Glauber dynamics of the Ising model with mixed couplings in a field on the breathing pyrochlore lattice

Every site of the breathing pyrochlore lattice (each site has 3 up-tetrahedron bonds and 3 down-tetrahedron bonds) has a spin + or −. A configuration's weight has a factor 5/3 per up-tetrahedron bond with equal spins, 9/10 per down-tetrahedron bond with equal spins and 5 per +. At rate 1 each site is redrawn given the rest. Bound the generator's least nonzero decay rate Δ, for all large periodic systems whose sides are multiples of 6 cells.

All bounds and ranges are rounded outwards (lower limits down, upper ones up). The percentage width comes from the printed bounds.

Dobrushin's bound. A one-site difference between two coupled copies heals at rate 1. It spreads to a neighbour no faster than its influence, the total variation by which it changes that neighbour's law. So Δ ≥ 1 − Σ influence. Throughout, outside neighbours are treated as independent, even if shared or adjacent, which only adds cases. A site's law, as one neighbour (the partner) changes, with one row for each value of its odds:
other neighbours | odds +:− without the partner | P(+) if the partner is +, − | influence (decimals rounded up)
up-tetrahedron bond (largest only):
up-tetrahedron +−, down-tetrahedron +++ | 729:200 | 243/283, 2187/3187 | 0.1725
up-tetrahedron +−, down-tetrahedron ++− | 9:2 | 15/17, 27/37 | 96/629
up-tetrahedron +−, down-tetrahedron +−− | 50:9 | 250/277, 10/13 | 480/3601
up-tetrahedron +−, down-tetrahedron −−− | 5000:729 | 25000/27187, 1000/1243 | 0.1151
up-tetrahedron −−, down-tetrahedron +++ | 6561:5000 | 2187/3187, 19683/44683 | 0.2458
up-tetrahedron −−, down-tetrahedron ++− | 81:50 | 27/37, 243/493 | 0.2369
up-tetrahedron −−, down-tetrahedron +−− | 2:1 | 10/13, 6/11 | 32/143
up-tetrahedron −−, down-tetrahedron −−− | 200:81 | 1000/1243, 40/67 | 0.2075
down-tetrahedron bond (largest only):
up-tetrahedron ++−, down-tetrahedron ++ | 27:4 | 243/283, 15/17 | 114/4811
up-tetrahedron ++−, down-tetrahedron +− | 25:3 | 15/17, 250/277 | 95/4709
up-tetrahedron +−−, down-tetrahedron ++ | 243:100 | 2187/3187, 27/37 | 0.0436
up-tetrahedron +−−, down-tetrahedron +− | 3:1 | 27/37, 10/13 | 19/481
up-tetrahedron +−−, down-tetrahedron −− | 100:27 | 10/13, 1000/1243 | 570/16159
up-tetrahedron −−−, down-tetrahedron ++ | 2187:2500 | 19683/44683, 243/493 | 0.0524
up-tetrahedron −−−, down-tetrahedron +− | 27:25 | 243/493, 6/11 | 285/5423
up-tetrahedron −−−, down-tetrahedron −− | 4:3 | 6/11, 40/67 | 38/737
With the largest influences rounded up, 1 − (3·0.2458 + 3·0.0526) gives Δ ≥ 0.1048.

Pairs. Minus the generator is a sum H of projectors hₓ = 1 − (conditional average over site x), which commute unless adjacent, so H² ≥ H + Σ{h,h′} over bonds. Also {h,h′} ≥ −c(h + h′), with c the two sites' maximal correlation given the rest. The largest distinct values:
bond | their odds without each other | joint weights | c²
up-tetrahedron | 6561:5000, 6561:5000 | [[43046721,19683000], [19683000,25000000]] | 0.0604
down-tetrahedron | 27:25, 27:25 | [[729,750], [750,625]] | 106875²/(1479·1375·1479·1375) = 0.00276
So the largest c on each bond equals the largest influence, and this gains nothing on Dobrushin.

The coefficient of h may depend on the other sites, which h leaves alone. An exact check shows {h,h′} + ah + a′h′ ≥ 0 with these a, listed by the site's odds without its partner, for partner +, −:
up-tetrahedron bond: 81:8 → 0.17, −0.03; 1250:81 → 0.15, −0.04; 125000:6561 → 0.15, −0.05; 729:200 → 0.26, 0.01; 5000:729 → 0.2, −0.02; 6561:5000 → 0.44, 0.16; 81:50 → 0.39, 0.14; 200:81 → 0.3, 0.09; 25:2 → 0.16, −0.04; 50:9 → 0.22, −0.01; 9:2 → 0.23, 0; 2:1 → 0.34, 0.11
down-tetrahedron bond: 75:4 → 0.01, 0.04; 625:27 → 0.01, 0.04; 62500:2187 → 0.01, 0.03; 2500:243 → 0.02, 0.06; 243:100 → 0.03, 0.1; 100:27 → 0.03, 0.1; 2187:2500 → 0.02, 0.09; 27:4 → 0.02, 0.08; 27:25 → 0.03, 0.09; 25:3 → 0.02, 0.07; 3:1 → 0.03, 0.1; 4:3 → 0.03, 0.1
Over its bonds, a site's a add up, for example, to 3·0.17 + 3·0.01 = 0.54 amid up-tetrahedron +++, down-tetrahedron +++; −0.03 + 2·0.26 + 3·0.02 = 0.55 amid up-tetrahedron ++−, down-tetrahedron +++; −0.04 + 2·0.23 + 0.08 + 2·0.02 = 0.54 amid up-tetrahedron ++−, down-tetrahedron ++−; −0.04 + 2·0.22 + 0.02 + 2·0.07 = 0.56 amid up-tetrahedron ++−, down-tetrahedron +−−; 2·0.01 + 0.44 + 3·0.03 = 0.55 amid up-tetrahedron +−−, down-tetrahedron +++; 0.39 + 2·0 + 0.1 + 2·0.03 = 0.55 amid up-tetrahedron +−−, down-tetrahedron ++−; −2·0.01 + 0.34 + 0.03 + 2·0.1 = 0.55 amid up-tetrahedron +−−, down-tetrahedron +−−; 3·0.14 + 0.09 + 2·0.03 = 0.57 amid up-tetrahedron −−−, down-tetrahedron ++−. The largest possible sum is 0.57, so Δ ≥ 0.43.

Clusters. A semidefinite program shares the products in H² among the bonds and the connected sets of k sites, so that each set's Σb{h,h′} + Σah is ≥ 0 for every boundary. Then Δ ≥ 1 − Σa, summed over the sets that contain a site.
k | shapes | boundary cases | Δ ≥ (each a constant) | Δ ≥ (each a depends on the neighbours) | unknowns in the latter | seconds
2 | 2 | 156 | 0.105 | 0.479 | 48 | 0.1
3 | 3 | 1692 | 0.327 | 0.586 | 185 | 4
Without the positive products of non-neighbours, k = 3 gives 0.586.

Upper bound. Δ ≤ ⟨H²⟩/⟨H⟩ for any test function. Take Σεₓuₓ, with u = 1, −1 on +, − and ε having phases in multiples of π/3 whose differences have mean cosine 1 on up-tetrahedron bonds and −1/3 on down-tetrahedron bonds (averaging over the pattern's symmetric images gives every such bond that mean). With dₓ = hₓuₓ, the ratio is 1 + 2Σ_bonds Re(ε*ε′)⟨dd′⟩/Σ_sites |ε|²⟨d²⟩. Each average lies between its extremes over all boundary conditions of a surrounding patch:
patch | ⟨d²⟩ | ⟨dd′⟩ up-tetrahedron | ⟨dd′⟩ down-tetrahedron | Δ ≤
10 sites (0.02 s) | 0.191 to 0.274 | −0.0312 to −0.0155 | 0.00199 to 0.00366 | 0.824
14 sites (0.03 s) | 0.196 to 0.273 | −0.031 to −0.0167 | 0.00204 to 0.00364 | 0.810
20 sites (0.5 s) | 0.219 to 0.271 | −0.0307 to −0.0191 | 0.00214 to 0.00362 | 0.781
Per cell, the last is 1 + (−12·0.0191 − 4·0.00214)/(4·0.271). So 0.586 ≤ Δ ≤ 0.781, a width of 25% of the upper bound.